Weighted clusters for the spin-1/2 Heisenberg model on a six-coordinated hexagonal net, J = (0.2, 1, 1)

Spins 1/2 sit on an infinite six-coordinated hexagonal net. Its 3D cell has six sites (A1 to A6), and A2(0,0,−1) is A2 shifted by (0,0,−1) cells. Each cell's 18 bonds form three symmetry classes:
class 1, J₁ = 0.2: A1–A2(0,0,−1), A1–A5(1,0,1), A2–A6, A3–A4(0,0,−1), A3–A6(−1,0,1), A4–A5 (making chains)
class 2, J₂ = 1: A1–A2, A1–A5(1,0,0), A2–A6(0,0,1), A3–A4, A3–A6(−1,0,0), A4–A5(0,0,1) (making chains)
class 3, J₃ = 1: A1–A4, A1–A6(0,1,0), A2–A3, A2–A5(0,−1,1), A3–A5(0,−1,0), A4–A6(0,1,1) (making chains)
H = Σ J Sᵢ·Sⱼ counts each bond once, with ħ = 1. Bound the ground-state energy per site, e.

Bounds are rounded outwards (lower ones down, upper ones up). Unless stated otherwise, gaps and percentages come from the printed numbers.

Let c₁, c₂, c₃ be the means of ⟨S·S⟩ over each class. Then e = 0.2 c₁ + c₂ + c₃. Adding angular momenta shows 2c₂ + 2c₃ ≥ −3/2 on a four-arm star (A1, A2, A4, A5(1,0,0), A6(0,1,0)) and 2c₁ + 2c₂ + 2c₃ ≥ −2 on a six-arm star (A1, A2, A4, A2(0,0,−1), A5(1,0,0), A6(0,1,0), A5(1,0,1)). Multiplying by 0.4 and 0.1 and summing gives e ≥ −0.8000.

Any state bounds e from above. These repeat a unit along the given cell vectors, perhaps with commuting or disjoint gates on top, so that interval arithmetic can evaluate them on the infinite lattice.
optimized unit | repeated by | e ≤
twelve unentangled spins | (1,0,0) (0,1,0) (0,0,2) | −0.45 + 10⁻⁶
twelve spins with 36 commuting gates exp(−iθSᶻSᶻ), one a bond, in local axes | (1,0,0) (0,1,0) (0,0,2) | −0.6031
one 16-site and one 8-site cluster | (1,1,−2) (1,0,0) (0,1,2) | −0.5637
one 16-site and one 8-site cluster joined by six 4-site gates | (1,1,−2) (1,0,0) (0,1,2) | −0.6234

For Anderson's cluster bound, spread one cell's total couplings, 1.2 for c₁, 6 for c₂ and 6 for c₃, over the matching terms in a cluster, to make an operator W. Averaged over its symmetry copies, ⟨W⟩ = 6e in the ground state, so e ≥ λ/6 for its lowest eigenvalue λ. The weights can be tuned, and other terms added with weights that cancel over equivalent places, since neither changes that average. These are six of 47 clusters tried with tuned weights, each the best trade-off of bound and simplicity in its size range, except III, picked as a weaker contrast:
I, A1 with its six neighbours: A1, A2, A5(1,0,0), A4, A6(0,1,0), A2(0,0,−1), A5(1,0,1)
II, A1 with four of its six neighbours and four further sites: A1, A2, A5(1,0,0), A4, A6(0,1,0), A3, A3(1,1,0), A4(0,0,−1), A6(0,1,1)
III, a hexagon with four of its 20 neighbours: A1, A2, A6, A3(1,0,0), A4(1,0,0), A5(1,0,0), A3, A1(1,0,0), A1(0,−1,0), A3(1,1,0)
IV, a pentagon with six of its 19 neighbours: A1, A2, A3, A4(0,0,−1), A6(0,1,0), A4, A2(0,0,−1), A1(0,0,−1), A5, A5(1,0,0), A3(0,0,−1)
V, a pentagon with eight of its 19 neighbours: A1, A2, A3, A4(0,0,−1), A6(0,1,0), A4, A2(0,0,−1), A1(0,0,−1), A5, A5(1,0,0), A3(0,0,−1), A5(0,−1,0), A6
VI, a square with twelve of its 16 neighbours: A1, A2, A3, A4, A1(0,0,1), A2(0,0,−1), A3(0,0,1), A4(0,0,−1), A5(0,−1,0), A6(0,1,0), A5(0,−1,1), A6(0,1,1), A5, A6, A5(1,0,1), A6(−1,0,1)

The table has certified lower bounds on e, with the number of free weights in brackets. The gap is from a row's best bound to the best trial state's energy, relative to that energy's magnitude, 0.6234.
cluster | sites | bonds by class | equal weights | tuned weights | added pair terms | added four-site terms | gap | seconds
I | 7 | 2+2+2 | −0.7845 | none free | none free | none free | 26% | <0.1
II | 9 | 2+4+6 | −0.8117 | −0.7649 (3) | −0.7445 (7) | −0.7367 (25) | 18% | 0.3
III | 10 | 2+4+4 | −0.9839 | none free | −0.9740 (1) | none free | 56% | 0.1
IV | 11 | 4+6+6 | −0.8046 | −0.7253 (5) | −0.6957 (14) | −0.6907 (86) | 11% | 6
V | 13 | 5+7+8 | −0.7339 | −0.7100 (17) | −0.6829 (58) | not run | 9.5% | 21
VI | 16 | 8+6+10 | −0.9265 | −0.8639 (4) | −0.8483 (12) | not run | 36% | 27
On V, tuned weights close 22% of the gap from −0.7339 and added pair terms 25%. The 9 sites of II beat the 10 of III by 0.2373.

Number the sites of IV from 1 to 11. Each row's terms share its weight evenly.
for | terms | equal weight | mean in a ground state of that W | tuned weight
c₁ | 1–7, 3–4 | 0.6 | −0.088 | 0.79
c₁ | 6–9, 8–10 | 0.6 | −0.291 | 0.41
c₂ | 1–2, 4–11 | 2 | −0.363 | 2.93
c₂ | 1–10, 4–9 | 2 | −0.392 | 2.95
c₂ | 3–6, 7–8 | 2 | −0.459 | 0.12
c₃ | 1–5, 4–5 | 2 | −0.214 | 3.49
c₃ | 1–6, 4–8 | 2 | −0.358 | 2.31
c₃ | 2–3, 7–11 | 2 | −0.513 | 0.2
Equal weights let c₃ be −0.513 on 2–3 but −0.214 on the equivalent 1–5. Tuning gives these two terms the weights 0.10 and 1.7, and both means become −0.306 in a mixture of the tuned W's lowest states. For total Sᶻ = 1/2, 3/2, 5/2, 7/2, 9/2, W's lowest levels are −4.3530, −4.3530, −4.3530, −4.3097, −0.8661, and no other sector goes below the least of them. With these rounded weights, interval Cholesky factorization proves W ≥ −4.3531, so e ≥ −0.7256. The table's −0.7253 comes from a separate certificate, with the weights tuned to seven decimals.

That optimum still tells apart operators that the lattice makes equivalent. Added terms equalize the sets (a), (b) and (c) in turn, each the best of up to four tried, using five of the nine further free weights.
set | added terms | mean just before its turn | weight
(a) | S·S on 1–4 | 0.055 | −0.924
(a) | S·S on 3–7 | −0.306 | −0.162
(a) | S·S on 5–6, 5–8 | 0.127 | 1.086
(b) | S·S on 1–3, 4–7 | 0.127 | −0.84
(b) | S·S on 2–6, 8–11 | 0.231 | 0.706
(b) | S·S on 5–9, 5–10 | 0.186 | 0.134
(c) | S·S on 1–11, 2–4 | −0.084 | −0.247
(c) | S·S on 3–8, 6–7 | 0.031 | 0.247
The eight earlier weights are now 1.079, 0.121, 3.085, 3.053, −0.138, 3.089, 2.881, 0.03. With this rounding, W ≥ −4.1837, so e ≥ −0.6973, a gain of 0.0283. With unrounded weights, the three steps bring 60%, 29% and 11% of the gain. The table's −0.6957 comes from a separate certificate, with all 14 free weights tuned to seven decimals.

The best lower bound is the table's entry for V with added pair terms, whose certificate isn't printed. So −0.6829 ≤ e ≤ −0.6234, which is 0.1734 to 0.2329 below the unentangled state's −0.45. Diagonalizing 18 sites with periods (1,0,0) (0,1,0) (0,0,3) gives an uncertified −0.6611.
uncertified mean | optimum of cluster V | best trial state | difference × coefficient in e
c₁ | 0.0128 | 0.1474 | 0.0269
c₂ | −0.3916 | −0.3271 | 0.0645
c₃ | −0.2938 | −0.3258 | −0.0320
The last column adds up to 0.0594, which differs from cluster V's gap of 0.0595 owing to rounding.

Retuning cluster V, without added terms, at other values of J₁ gives these bounds, beside its uncertified means:
J₁ | e ≥ | c₁ | c₂ | c₃
−0.4 | −0.7928 | 0.19 | −0.37 | −0.35
−0.2 | −0.7562 | 0.17 | −0.37 | −0.35
0 | −0.7257 | 0.13 | −0.38 | −0.34
0.4 | −0.7366 | −0.32 | −0.38 | −0.23
0.6 | −0.8081 | −0.40 | −0.36 | −0.21
1 | −0.9938 | −0.52 | −0.29 | −0.18
Used as a trial state at another J₁, the original ground state has energy e + (c₁)(J₁ − 0.2), which can't be below that row's bound. Since e ≤ −0.6234, J₁ = 0.6 gives c₁ ≥ (−0.8081 + 0.6234)/0.4 ≥ −0.462.